Completing the square for a quadratic-plus-sextic potential on the line

(a) A particle on the line has H = −d²/dx² + V with V = 2x⁶ + x² (ħ²/2m = 1). E₀ is its lowest energy. Bound E₀ from below by factorizing H, and from above by a trial state.
(b) As in (a), with V = 9x⁶ + x².

Bounds are rounded outwards (lower ones down, upper ones up). Gaps, and the percentages by which bounds miss, come from the rounded numbers as printed.

(a) The ground state has no node, so work among even states. By symmetry all formulas are written for x > 0.

For real W(x), integrating ‖ψ′ + Wψ‖² by parts gives H = A†A + U, with A = d/dx + W and U = V + W′ − W² (W(0) = 0 leaves no boundary term). As A†A ≥ 0, E₀ ≥ inf U, and a number lies under U if the difference can be written with no negative term.

With W = ax, U = 2x⁶ + (1 − a²)x² + a, and inf U is largest near a = 1.35. For W = 3x/2,
  W′ = 3/2 and W² = 9x²/4
  U = 2x⁶ − 5x²/4 + 3/2
  U − 11/10 = 2x⁶ − 5x²/4 + 2/5 = 2x²(x² − 1/2)² + 2(x² − 7/16)² + 11/640 ≥ 0
so E₀ ≥ 11/10 = 1.1.

With W = bx³ + ax, U = (2 − b²)x⁶ − 2abx⁴ + (−a² + 3b + 1)x² + a, and inf U is largest near a = 1.53 and b = 0.713. For W = 19x³/25 + 38x/25,
  W′ = 57x²/25 + 38/25 and W² = 361x⁶/625 + 1444x⁴/625 + 1444x²/625
  U = 889x⁶/625 − 1444x⁴/625 + 606x²/625 + 38/25
  U − 38/25 = 889x⁶/625 − 1444x⁴/625 + 606x²/625 = (889/625)x²(x² − 722/889)² + 698x²/22225 ≥ 0
so E₀ ≥ 38/25 = 1.52.

With W = kx³ + bx² + ax, U = (2 − k²)x⁶ − 2bkx⁵ − (2ak + b²)x⁴ − 2abx³ + (−a² + 3k + 1)x² + 2bx + a, and inf U is largest near a = 1.66, b = −0.365 and k = 1.04. For W = 16x³/15 − x²/3 + 49x/30,
  W′ = 16x²/5 − 2x/3 + 49/30 and W² = 256x⁶/225 − 32x⁵/45 + 809x⁴/225 − 49x³/45 + 2401x²/900
  U = 194x⁶/225 + 32x⁵/45 − 809x⁴/225 + 49x³/45 + 1379x²/900 − 2x/3 + 49/30
  U − 39/25 = (x − 1)²[(x − 1/4)²(194x²/225 + 43x/15 + 32009/36600) + (5041/5490)(x − 81/568)²] + x²/180 ≥ 0
so E₀ ≥ 39/25 = 1.56.

Upper bound. The mean energy of any trial state is at least E₀. The state ψ = e^(−ax²/2) has ⟨xⁿ⁺²⟩/⟨xⁿ⟩ = (n + 1)/(2a), and kinetic energy a/2. So ⟨H⟩ = a/2 + 15/(4a³) + 1/(2a), which has a minimum near a = 2.30, and a = 5/2 gives E₀ ≤ 5/4 + 6/25 + 1/5 = 169/100 = 1.69.

A more flexible state does better. Take ψ = (1 + x²)φ with φ = e^(−7x²/4), so that ψ′/φ = −7x³/2 − 3x/2. Averaging over the normalized φ², ⟨xⁿ⁺²⟩/⟨xⁿ⟩ = (n + 1)/7, so ⟨x²⟩ = 1/7, ⟨x⁴⟩ = 3/49, ⟨x⁶⟩ = 15/343, ⟨x⁸⟩ = 15/343 and ⟨x¹⁰⟩ = 135/2401. Then
  norm = ⟨x⁴ + 2x² + 1⟩ = 3/49 + 2/7 + 1 = 66/49
  kinetic = ⟨49x⁶/4 + 21x⁴/2 + 9x²/4⟩ = 15/28 + 9/14 + 9/28 = 3/2
  potential = ⟨2x¹⁰ + 4x⁸ + 3x⁶ + 2x⁴ + x²⟩ = 270/2401 + 60/343 + 45/343 + 6/49 + 1/7 = 1642/2401
and E₀ ≤ (3/2 + 1642/2401)/(66/49) = 10487/6468 < 1.622.

So 1.560 ≤ E₀ ≤ 1.622, a gap of 3.9% of the zero-point energy. Numerically (uncertified) E₀ ≈ 1.6099. On the same scale the lower bounds 1.100, 1.520 and 1.560 miss it by 32%, 5.6% and 3.1%, and the upper bounds 1.690 and 1.622 by 5.0% and 0.75%. In the numerical state, and for the last W, ⟨A†A⟩ makes up 1% of E₀ − 39/25 and ⟨U − 39/25⟩ the other 99%.

(b) With W = ax, U = 9x⁶ + (1 − a²)x² + a, and inf U is largest near a = 1.77. For W = 2x,
  W′ = 2 and W² = 4x²
  U = 9x⁶ − 3x² + 2
  U − 4/3 = 9x⁶ − 3x² + 2/3 = (x² − 1/3)²(9x² + 6) ≥ 0
so E₀ ≥ 4/3 > 1.333.

With W = bx³ + ax, U = (9 − b²)x⁶ − 2abx⁴ + (−a² + 3b + 1)x² + a, and inf U is largest near a = 2.04 and b = 1.63. For W = 5x³/3 + 61x/30,
  W′ = 5x² + 61/30 and W² = 25x⁶/9 + 61x⁴/9 + 3721x²/900
  U = 56x⁶/9 − 61x⁴/9 + 1679x²/900 + 61/30
  U − 61/30 = 56x⁶/9 − 61x⁴/9 + 1679x²/900 = (56/9)x²(x² − 61/112)² + 111x²/5600 ≥ 0
so E₀ ≥ 61/30 > 2.033.

Upper bound. The state ψ = e^(−ax²/2) has ⟨xⁿ⁺²⟩/⟨xⁿ⟩ = (n + 1)/(2a), and kinetic energy a/2. So ⟨H⟩ = a/2 + 135/(8a³) + 1/(2a), which has a minimum near a = 3.25, and a = 3 gives E₀ ≤ 3/2 + 5/8 + 1/6 = 55/24 < 2.292.

A more flexible state does better. Take ψ = (1 + 5x²/3)φ with φ = e^(−5x²/2), so that ψ′/φ = −25x³/3 − 5x/3. Averaging over the normalized φ², ⟨xⁿ⁺²⟩/⟨xⁿ⟩ = (n + 1)/10, so ⟨x²⟩ = 1/10, ⟨x⁴⟩ = 3/100, ⟨x⁶⟩ = 3/200, ⟨x⁸⟩ = 21/2000 and ⟨x¹⁰⟩ = 189/20000. Then
  norm = ⟨25x⁴/9 + 10x²/3 + 1⟩ = 1/12 + 1/3 + 1 = 17/12
  kinetic = ⟨625x⁶/9 + 250x⁴/9 + 25x²/9⟩ = 25/24 + 5/6 + 5/18 = 155/72
  potential = ⟨25x¹⁰ + 30x⁸ + 106x⁶/9 + 10x⁴/3 + x²⟩ = 189/800 + 63/200 + 53/300 + 1/10 + 1/10 = 2227/2400
and E₀ ≤ (155/72 + 2227/2400)/(17/12) = 22181/10200 < 2.175.

So 2.033 ≤ E₀ ≤ 2.175, a gap of 6.6% of the zero-point energy. Numerically (uncertified) E₀ ≈ 2.1572. On the same scale the lower bounds 1.333 and 2.033 miss it by 38% and 5.8%, and the upper bounds 2.292 and 2.175 by 6.2% and 0.83%. In the numerical state, and for the last W, ⟨A†A⟩ makes up 6% of E₀ − 61/30 and ⟨U − 61/30⟩ the other 94%.